Bounds along a uniform stretch of LiHe₂⁵⁺ (line)

Two electrons move in the continuum around fixed nuclei: He(1), Li and He(2) lie on a line in that order, with spacing R. In atomic units Ĥ = h₁ + h₂ + 1/r₁₂ + 14/R, with h = −∇²/2 − 2/r_He(1) − 3/r_Li − 2/r_He(2), and the last term of Ĥ is the Coulomb energy among the centres. A third electron is also added, with its own h and repulsions. The point group is D∞h, of whose rotations about the z axis only multiples of 45° are used to sort the states. Enclose the lowest singlet, triplet, doublet and quartet at R = 0.6, 1 and 2, and the two-electron levels between those sizes.

Bounds are rounded outwards (lower ones down, upper ones up), with a²L rounded down and the tangents' coefficients up. Gaps come from the printed numbers.

Certified lower bounds on the lowest few levels of h are:

R | 1σg | 1σu | 2σg | 1πu
0.6 | −11.019 | −6.770 | −4.420 | −4.715
1 | −8.563 | −5.751 | −4.696 | −3.948
2 | −6.505 | −4.101 | −4.006 | −2.894

The electrons' repulsion is positive, so filling those levels gives a lower bound, called bare. Bazley's bound restores part of the repulsion, by the Cauchy–Schwarz inequality 1/r₁₂ ≥ (Q r₁₂ Q)⁻¹ on a set Q of orbital pairs. Correlated Gaussians give the upper bound. If that lies below Bazley's bound ρ on the next level of the same symmetry (or a later one, if several are treated together), their residual, weighted by the inverse kinetic energy, gives a third lower bound (Temple and Lehmann). The lowest singlet has no node and so is totally symmetric, while for other spins the lower bounds are taken over every symmetry and Gaussians are tried in the likeliest. The leading configurations' weights are uncertified. These first tables omit the Coulomb energy among the centres, and give in brackets the gap to the upper bound as a share of the trial function's mean electron repulsion W.

R | lowest singlet found | W | bare | Bazley | ρ | best enclosure
0.6 | ¹Σg⁺ (1σg)² 98% | 1.850 | −22.038 | −20.188 (6.0%) | −14.326 | [−20.07615253, −20.07614856] (0.00021%)
1 | ¹Σg⁺ (1σg)² 97% | 1.553 | −17.126 | −15.533 (6.9%) | −12.182 | [−15.42575319, −15.42574658] (0.00043%)
2 | ¹Σg⁺ (1σg)² 95% | 1.535 | −13.010 | −11.446 (9.3%) | −9.951 | [−11.3034945, −11.3034501] (0.0029%)

R | lowest triplet found | W | bare | Bazley | ρ | best enclosure
0.6 | ³Σu⁺ 1σg 1σu over 99% | 1.094 | −17.789 | −16.681 (1.3%) | −13.172 | [−16.6669710, −16.6669590] (0.0011%)
1 | ³Σu⁺ 1σg 1σu 99% | 0.855 | −14.314 | −13.443 (1.4%) | −10.505 | [−13.4311259, −13.4311108] (0.0018%)
2 | ³Σu⁺ 1σg 1σu 99% | 0.532 | −10.606 | −10.065 (1.8%) | −8.431 | [−10.0551877, −10.0551719] (0.0030%)

R | lowest doublet found | W | bare | Bazley | ρ | best enclosure
0.6 | ²Σu⁺ | 4.109 | −28.808 | −24.591 (4.0%) | −21.781 | [−24.42969, −24.42676] (0.071%)
1 | ²Σu⁺ | 3.247 | −22.877 | −19.479 (4.1%) | −16.989 | [−19.3623, −19.3462] (0.50%)
2 | ²Σu⁺ | 2.528 | −17.111 | −14.486 (6.0%) | −13.223 | [−14.411, −14.3335] (3.1%)

R | lowest quartet found | W | bare | Bazley | ρ | best enclosure
0.6 | ⁴Πg | 2.823 | −22.504 | −19.546 (1.2%) | −17.985 | [−19.5305, −19.5109] (0.69%)
1 | ⁴Σu⁺ | 2.249 | −19.010 | −16.710 (1.3%) | −15.257 | [−16.6926, −16.6804] (0.54%)
2 | ⁴Σu⁺ | 1.312 | −14.612 | −13.277 (1.4%) | −11.66 | [−13.26225, −13.25918] (0.23%)

The other symmetries are above −19.465 at R = 0.6 and above −15.869 at 1, so ⁴Πg and ⁴Σu⁺ cross between those sizes.

R | triplet − singlet with Bazley's bounds | with the best
0.6 | [3.39514856, 3.5210410] | [3.40917756, 3.40919353]
1 | [1.98274658, 2.1018892] | [1.99462068, 1.99464239]
2 | [1.2384501, 1.3908281] | [1.2482624, 1.2483226]

Scaling lengths by R turns R²Ĥ into a kinetic energy plus R times a fixed potential, so for the total energy R²E is concave. At each size a, adding the centres' unrounded energy gives totals L ≤ E ≤ U. Chords of a²L bound R²E from below, and the trial function, of kinetic energy T, gives the tangent a²T + a(U − T)R from above. U is raised by 0.0001, which covers the rounding of T for R ≥ a/2.

a | singlet [L, U] | T | a²L | tangent | halfway to the next size
0.6 | [3.2571, 3.2573] | 9.8799 | 1.1725 | 3.5568 − 3.9735R | E(0.8) ∈ [−0.20, 0.59]
1 | [−1.4258, −1.4256] | 7.5654 | −1.4258 | 7.5654 − 8.9910R | E(1.5) ∈ [−4.2, −2.6]
2 | [−4.3035, −4.3033] | 7.1757 | −17.2140 | 28.7028 − 22.9580R | —

a | triplet [L, U] | T | a²L | tangent | halfway to the next size
0.6 | [6.6663, 6.6665] | 10.2419 | 2.3998 | 3.6871 − 2.1452R | E(0.8) ∈ [2.31, 3.04]
1 | [0.5688, 0.5690] | 7.4413 | 0.5688 | 7.4413 − 6.8723R | E(1.5) ∈ [−2.6, −1.2]
2 | [−3.0552, −3.0550] | 6.4276 | −12.2208 | 25.7104 − 18.9652R | —